Do 5fδ and 5gφ cross in SiH¹⁴⁺?

An electron in ℝ³ has H = −½Δ − 14/r_A − 1/r_B in atomic units, with A and B fixed R apart. In ξ = (r_A+r_B)/R and η = (r_B−r_A)/R, the level 5fδ has axial angular momentum m = 2, one node in ξ and one node in η, and 5gφ has m = 3, no node in ξ and one node in η (the names are those of the united atom). Are their energies E(R) ever equal?

Bounds are rounded outwards (lower ones down, upper ones up). The column "apart by at least" and the percentage come from the printed bounds.

5fδ starts from charge 15's 5f as −9/2. 4dδ and 5fδ never cross, so at large R they end at −49/8 (n = 4 on A) and −98/25 (n = 5 on A), 5fδ with parabolic numbers n₁ = 1, n₂ = 1. There it is about −98/25 − 1/R.
5gφ starts from charge 15's 5g as −9/2 + 0.02545R². 4fφ and 5gφ never cross, so at large R they end at −49/8 (n = 4 on A) and −98/25 (n = 5 on A), 5gφ with parabolic numbers n₁ = 0, n₂ = 1. There it is about −98/25 − 1/R − 15/(28R²).
These series put 5fδ lower at small R and 5gφ lower at large R.

With E = −2p²/R², 2r_Ar_B(H−E) is the sum of X = −∂(ξ²−1)∂ + m²/(ξ²−1) + p²(ξ²−1) − 15Rξ on ξ > 1 and Y = −∂(1−η²)∂ + m²/(1−η²) + p²(1−η²) − 13Rη on |η| < 1. 5fδ pairs X's second eigenvalue α with Y's second β, and 5gφ the lowest with the second. As α + β grows with p and vanishes at the level, a level is above a trial energy exactly when its α + β > 0 there. On Laguerre and Legendre series, X and Y are diagonal plus a sum of squares. Dropping the squares beyond a cut gives exact floors under α and β, and zeroing the coefficients beyond it gives ceilings.
At R = 0.4 and p = 0.59975, 5fδ has α ≤ −12.2276 and β ≤ 12.2262, so α + β ≤ −0.0014; 5gφ has α ≥ −20.195 and β ≥ 20.198, so α + β ≥ 0.003. So 5fδ < −2(0.59975/0.4)² < 5gφ.
At R = 0.6 and p = 0.8988, 5fδ has α ≥ −12.471 and β ≥ 12.476, so α + β ≥ 0.005; 5gφ has α ≤ −20.447 and β ≤ 20.442, so α + β ≤ −0.005. So 5gφ < −2(0.8988/0.6)² < 5fδ.
Hence they cross between 0.4 and 0.6. At 0.6, cuts at N Laguerre and L Legendre terms give:
N | L | 5gφ | 5fδ | apart by at least | time
3 | 3 | [−4.79, −4.47] | [−4.99, −4.36] | overlap | 10 ms
4 | 5 | [−4.4894, −4.4890] | [−4.4876, −4.4865] | 0.0014 | 10 ms
4 | 7 | [−4.48909, −4.48907] | [−4.48657, −4.48656] | 0.0025 | 10 ms

Bisecting [0.4, 0.6], with cuts that enclose each level to 1/30 of their difference before rounding:
R | 5fδ | 5gφ | lower | N, L (each the larger of the two levels')
0.5 | [−4.492641, −4.492640] | [−4.492737, −4.492734] | 5gφ | 5, 7
0.45 | [−4.49489, −4.49488] | [−4.49425, −4.49422] | 5fδ | 5, 6
0.48 | [−4.49361, −4.49359] | [−4.49337, −4.49336] | 5fδ | 5, 6
0.49 | [−4.493131, −4.493130] | [−4.493054, −4.493051] | 5fδ | 5, 7
0.495 | [−4.4928880, −4.4928877] | [−4.4928947, −4.4928945] | 5gφ | 6, 7
0.492 | [−4.493035, −4.493033] | [−4.492990, −4.492989] | 5fδ | 5, 7
0.494 | [−4.492937, −4.492936] | [−4.492927, −4.492926] | 5fδ | 6, 7
A crossing lies in [0.494, 0.495], a range of 0.20%. The product RE falls as R grows, by the virial theorem, so the energy there is between 0.495×(−4.4929)/0.494 ≥ −4.502 and 0.494×(−4.4929)/0.495 ≤ −4.483, using long cuts for 5fδ's floor at 0.495 and its ceiling at 0.494.

There, uncertified, 5fδ has kinetic energy 4.4687, ⟨ξ⟩ = 4.97 and ⟨η⟩ = 0.02 in its eigenfunctions of X and Y, and 5gφ has 4.4772, 6.19 and 0.03, so the slopes differ by 0.0085/0.494 ≈ 0.017.

Since RE falls, on a stretch [x, y] the difference 5fδ − 5gφ is at least (y × 5fδ's floor at y − x × 5gφ's ceiling at x)/y:
on [1.193, 1.2], (1.193×4.447 − 1.2×4.416)/1.2 ≥ 0.00505;
on [1.1861, 1.193], (1.1861×4.448 − 1.193×4.417)/1.193 ≥ 0.00527;
on [1.1794, 1.1861], (1.1794×4.449 − 1.1861×4.418)/1.1861 ≥ 0.00586;
on [1.1728, 1.1794], (1.1728×4.449 − 1.1794×4.419)/1.1794 ≥ 0.00510;
on [1.1663, 1.1728], (1.1663×4.45 − 1.1728×4.42)/1.1728 ≥ 0.00533;
on [1.1599, 1.1663], (1.1599×4.451 − 1.1663×4.421)/1.1663 ≥ 0.00557;
on [1.1536, 1.1599], (1.1536×4.451 − 1.1599×4.422)/1.1599 ≥ 0.00482;
on [0.6, 0.60016], (0.6×4.489 − 0.60016×4.4866)/0.60016 ≥ 0.00120.
With 429 more such stretches, not shown, that excludes a crossing from 0.6 to 1.2.